Classical Heisenberg spins on the two-leg ladder, with J₁, J₁′ and J₂

The infinite two-leg ladder consists of the integer points (x, y) with y = 0 or 1, with metric R² = x² + y². Each site has a classical unit vector S in three dimensions, and H = Σ J Sᵢ·Sⱼ, counting each pair once, with couplings labelled by symmetry class.

class | R² | example | pairs per site
1 | 1 | (0,0) to (1,0) | 1
1′ | 1 | (0,0) to (0,1) | 1/2
2 | 2 | (0,0) to (1,1) | 1

Bound the ground-state energy per site, E₀, for (J₁, J₁′, J₂) = (−12, −2, 1), (6, 2, 1), (3, 2, 1) and (−3, −3, 1).

The Luttinger–Tisza method relaxes |S| = 1 on every site to ⟨|S|²⟩ = 1 on average. The energy is then a quadratic form in Fourier modes, so E₀ ≥ min λ(k), where λ is the lowest eigenvalue of Λ = ½ Σ J e^(ik·r), summed over the separations r from one sublattice to another. Here k·r = ux, and the sublattices are those of (0,0) and (0,1). The nonzero upper entries are
Λ₁₁ = Λ₂₂ = J₁ cos u
Λ₁₂ = (1/2)J₁′ + J₂ cos u

Symmetric points of the zone, with some exact eigenvalues, are:
k₁ = 0°: (2J₁ − J₁′ − 2J₂)/2, (2J₁ + J₁′ + 2J₂)/2
k₂ = 180°: (J₁′ − 2J₁ − 2J₂)/2, (2J₂ − 2J₁ − J₁′)/2

For (−12, −2, 1), in terms of each class's mean C = ⟨Sᵢ·Sⱼ⟩, the energy per site is E = −12C₁ − C₁′ + C₂ ≥ −14. A squared sum of the spins a, b, c, … of a cluster is never negative, and averaging it over the cluster's symmetry images constrains these means. Brackets give the classes of its pairs.
On the square a (0,0), b (1,0), c (0,1), d (1,1) [ab, cd in class 1; ac, bd in 1′; ad, bc in 2], ⟨|a − b − c + d|²⟩ = 4 − 4C₁ − 4C₁′ + 4C₂, so L₁ = 1 − C₁ − C₁′ + C₂ ≥ 0. So E + 12 = L₁ + 11(1 − C₁) ≥ 0.
In floating point, λ = −12, 10 at the symmetric points. The least found is −12, at k₁.
Collinear spins at azimuth k·r + φ on the site at r (one φ for each sublattice), with k = 0°, φ = (0°, 180°), all at polar angle 90° (as whenever none is given), have C = (1, −1, −1) and E = −12. So E₀ = −12. Relative to the size of the upper bound, the gaps were 17% (bonds) and 0 (squares).

For (6, 2, 1), E = 6C₁ + C₁′ + C₂ ≥ −8.
On the sites of L₁, ⟨|a + b + c + d|²⟩ = 4 + 4C₁ + 4C₁′ + 4C₂, so L₂ = 1 + C₁ + C₁′ + C₂ ≥ 0. So E + 6 = L₂ + 5(1 + C₁) ≥ 0.
Here λ = 4, −6 at the symmetric points. The least found is −6, at k₂.
Collinear spins with k = 180°, φ = (0°, 0°) have C = (−1, 1, −1) and E = −6. So E₀ = −6. The gaps were 33% (bonds) and 0 (squares). The lower bound used only ⟨|S|²⟩ = 1, so it holds for every mode. The uniform mode has eigenvalue 8, so at magnetization M, E ≥ −6 + 14M², and a field h ≥ 28, which adds −hM, saturates the spins.

For (3, 2, 1), E = 3C₁ + C₁′ + C₂ ≥ −5. Better, E + 3 = L₂ + 2(1 + C₁) ≥ 0.
Here λ = 1, −3 at the symmetric points. The least found is −3, at k₂.
Collinear spins with k = 180°, φ = (0°, 0°) have C = (−1, 1, −1) and E = −3. So E₀ = −3. The gaps were 67% (bonds) and 0 (squares).

For (−3, −3, 1), E = −3C₁ − (3/2)C₁′ + C₂ ≥ −11/2. Better, E + 7/2 = L₁ + 2(1 − C₁) + (1/2)(1 − C₁′) ≥ 0.
Here λ = −7/2, 1/2 at the symmetric points. The least found is −7/2, at k₁.
Collinear spins with k = 0°, φ = (0°, 0°) have C = (1, 1, 1) and E = −7/2. So E₀ = −7/2. The gaps were 57% (bonds) and 0 (squares).